One electron on the bare nuclei of C₅H₇N (SMILES C#CC1(N)CC1)

The 13 nuclei of C₅H₇N are fixed by this idealized Z-matrix, in bohr and degrees:
C1
C2 C1 2.25
C3 C2 2.7 C1 180
N4 C3 2.75 C2 116
C5 C3 2.85 C2 118 N4 −145
C6 C5 2.85 C3 60 C2 −105
H7 C1 2 C2 180
H8 N4 1.95 C3 109 C2 −60
H9 N4 1.95 C3 109 C2 60
H10 C5 2.05 C3 119 C6 105
H11 C5 2.05 C3 118 C6 −110
H12 C6 2.05 C3 118 C5 110
H13 C6 2.05 C3 119 C5 −105
One nonrelativistic electron in ℝ³ has H = −½Δ − Σ Zᵢ/rᵢ in atomic units. We enclose the deepest levels of this ion, C₅H₇N⁴³⁺.

Bounds are rounded outwards (lower ones down, upper ones up). Percentages come from the printed numbers.

Near a nucleus Z, the other 12 attract by Φ + U₁ + U₂ + …, where the multipole Uₗ has the angular mean square (Mₗrˡ)²/(2l+1), so M₁ is the field. Its 1s level should be near e = −Z²/2 − Φ. Distances are shown rounded, but all sums use them unrounded.
C1: Φ = 6/2.25 + 6/4.95 + 7/6.63 + 6/6.77 + 6/6.70 + 1/2 + 2×1/6.77 + 1/6.68 + 1/8.54 + 1/8.44 + 1/6.56 ≈ 8.049, so e ≈ −26.049. The fields, 1.2 from C2, 0.25 from H7, 0.24 from C3, 0.16 from N4 and 8 more, combine to M₁ = 1.67; M₂ = 0.760 and M₃ = 0.188.
C2: Φ = 6/2.25 + 6/2.7 + 7/4.62 + 6/4.76 + 6/4.70 + 1/4.25 + 2×1/5.07 + 1/5.15 + 1/6.47 + 1/6.39 + 1/5.05 ≈ 10.275, so e ≈ −28.275. The fields, 1.2 from C1, 0.82 from C3, 0.33 from N4, 0.27 from C6 and 8 more, combine to M₁ = 0.456; M₂ = 0.957 and M₃ = 0.117.
C3: Φ = 6/4.95 + 6/2.7 + 7/2.75 + 2×6/2.85 + 1/6.95 + 2×1/3.85 + 2×1/4.24 + 2×1/4.22 ≈ 11.799, so e ≈ −29.799. The fields, 0.93 from N4, 0.82 from C2, 0.74 from C5, 0.74 from C6 and 8 more, combine to M₁ = 0.292; M₂ = 0.432 and M₃ = 0.309.
N4: Φ = 6/6.63 + 6/4.62 + 6/2.75 + 6/4.76 + 6/4.83 + 1/8.52 + 2×1/1.95 + 1/6.49 + 1/5.08 + 1/5.19 + 1/6.58 ≈ 8.725, so e ≈ −33.225. The fields, 0.79 from C3, 0.28 from C2, 0.26 from C5, 0.26 from H8 and 8 more, combine to M₁ = 1.52; M₂ = 0.328 and M₃ = 0.199.
C5: Φ = 6/6.77 + 6/4.76 + 2×6/2.85 + 7/4.76 + 1/8.66 + 1/5.55 + 1/6.33 + 2×1/2.05 + 1/4.26 + 1/4.18 ≈ 9.732, so e ≈ −27.732. The fields, 0.74 from C3, 0.74 from C6, 0.31 from N4, 0.27 from C2 and 8 more, combine to M₁ = 1.64; M₂ = 0.349 and M₃ = 0.191.
C6: Φ = 6/6.70 + 6/4.70 + 2×6/2.85 + 7/4.83 + 1/8.58 + 1/6.38 + 1/5.63 + 1/4.18 + 1/4.26 + 2×1/2.05 ≈ 9.733, so e ≈ −27.733. The fields, 0.74 from C3, 0.74 from C5, 0.30 from N4, 0.27 from C2 and 8 more, combine to M₁ = 1.64; M₂ = 0.349 and M₃ = 0.191.

Cutting space into disjoint balls and their exterior, with Neumann conditions, lowers every level. For a nucleus alone in a ball of radius d, the slopes of hydrogen's regular s and p solutions at Zd give floors, in units of Z²: N (d = 0.8) has its first two levels above −0.503×49 and −0.181×49; C (d = 0.9) has its first two levels above −0.504×36 and −0.183×36; H (d = 0.6) has no level under −2.557. In C3's ball the others attract by at most Σ Z/(distance − 0.9) ≈ 6/4.05 + 6/1.8 + 7/1.85 + 2×6/1.95 + 1/6.05 + 2×1/2.95 + 2×1/3.34 + 2×1/3.32, which rounds up to 16.8. The exterior's potential is harmonic, so it is lowest on some ball's surface. For each ball, here are that attraction, the floors under its first two levels, and the floor under the potential on its surface.
ball | others | first | second | surface
C1 | 11.1 | −29.3 | −17.7 | −17.8
C2 | 14.5 | −32.7 | −21.1 | −21.2
C3 | 16.8 | −35.0 | −23.4 | −23.5
N4 | 11.4 | −36.1 | −20.3 | −20.2
C5, C6 | 13.5 | −31.7 | −20.1 | −20.2
H8 (the worst H) | 12.8 | −15.4 | – | −14.5
So at most 6 levels lie under ρ = −23.5, set by C3's surface, and the ground energy is at least −36.1, against −968 for the united atom.

With that count, Temple's lower bound lies about σ²/(−23.5 − e) under the energy of a trial function with variance σ². A plain 1s has σ² ≈ M₁²/Z² + 9M₂²/2Z⁴ + 45M₃²/Z⁶. The factor 1 + Σ Uₗ(1/(lZ²) + r/((l+1)Z)), over l ≤ L, cancels those multipoles and gains about 9M₁²/4Z⁴ + 15M₂²/2Z⁶ + 525M₃²/8Z⁸.
C1: σ² ≈ 1.67²/36 + 0.760²/288 + 0.188²/1037 ≈ 0.080, and with every remainder bounded it is at most 0.081, costing 0.081/2.55 = 0.032. Polarizing gains 0.0048 + 9.3×10⁻⁵ + 1.4×10⁻⁶, and leaves σ² ≤ 0.0033, 0.00038, 0.00030 for L = 1, 2, 3.
C2: σ² ≈ 0.456²/36 + 0.957²/288 + 0.117²/1037 ≈ 0.0090, and with every remainder bounded it is at most 0.0092, costing 0.0092/4.78 = 0.0019. Polarizing gains 0.00036 + 0.00015 + 5.3×10⁻⁷, and leaves σ² ≤ 0.0034, 4.0×10⁻⁵, 3.4×10⁻⁵ for L = 1, 2, 3.
C3: σ² ≈ 0.292²/36 + 0.432²/288 + 0.309²/1037 ≈ 0.0031, and with every remainder bounded it is at most 0.0032, costing 0.0032/6.30 = 0.00051. Polarizing gains 0.00015 + 3.0×10⁻⁵ + 3.7×10⁻⁶, and leaves σ² ≤ 0.00079, 0.00011, 4.2×10⁻⁶ for L = 1, 2, 3.
N4: σ² ≈ 1.52²/49 + 0.328²/534 + 0.199²/2614 ≈ 0.047, and with every remainder bounded it is at most 0.048, costing 0.048/9.73 = 0.0049. Polarizing gains 0.0022 + 6.9×10⁻⁶ + 4.5×10⁻⁷, and leaves σ² ≤ 0.00036, 6.1×10⁻⁵, 4.2×10⁻⁵ for L = 1, 2, 3.
C5: σ² ≈ 1.64²/36 + 0.349²/288 + 0.191²/1037 ≈ 0.075, and with every remainder bounded it is at most 0.076, costing 0.076/4.23 = 0.018. Polarizing gains 0.0047 + 2.0×10⁻⁵ + 1.4×10⁻⁶, and leaves σ² ≤ 0.0011, 0.00025, 0.00021 for L = 1, 2, 3.
C6: σ² ≈ 1.64²/36 + 0.349²/288 + 0.191²/1037 ≈ 0.075, and with every remainder bounded it is at most 0.076, costing 0.076/4.23 = 0.018. Polarizing gains 0.0047 + 2.0×10⁻⁵ + 1.4×10⁻⁶, and leaves σ² ≤ 0.0011, 0.00025, 0.00021 for L = 1, 2, 3.

Lehmann's method treats the 6 functions together: if (H−λ)(H−ρ) is negative on the span of m of them, m levels lie between λ and ρ. Terms between sites are bounded by Cauchy–Schwarz. This and Ritz's upper bounds take 1.0 s of interval arithmetic. The table has each level's enclosure without polarization, its widths before rounding as L grows, and the best enclosure.
level | near | L=0 | widths at L=1, 2, 3 | best | width/Φ
1 | N4 | [−33.2302, −33.2253] | 4×10⁻⁵, 6×10⁻⁶, 4×10⁻⁶ | [−33.227482, −33.227477] | 6×10⁻⁵%
2 | C3 | [−29.79904, −29.79852] | 0.0001, 2×10⁻⁵, 9×10⁻⁷ | [−29.7987117, −29.7987107] | 8×10⁻⁶%
3 | C2 | [−28.2767, −28.2747] | 0.0007, 1×10⁻⁵, 9×10⁻⁶ | [−28.275276, −28.275266] | 0.0001%
4 | C6 | [−27.752, −27.733] | 0.0004, 0.0003, 0.0003 | [−27.7382, −27.7378] | 0.004%
5 | C5 | [−27.750, −27.731] | 0.0004, 0.0003, 0.0003 | [−27.7367, −27.7363] | 0.004%
6 | C1 | [−26.081, −26.049] | 0.001, 0.0001, 0.0001 | [−26.0543, −26.0541] | 0.002%

Only the rounding of the Z-matrix makes Φ differ within {C5, C6}, which symmetry would make equivalent. The C levels spread over at least 3.74, from C3 up to C1. To more digits C1's e is in [−26.0491133, −26.0491132], so level 6 lies between 0.00498 and 0.00519 below it. The balls' −36.1 was 8.6% too low.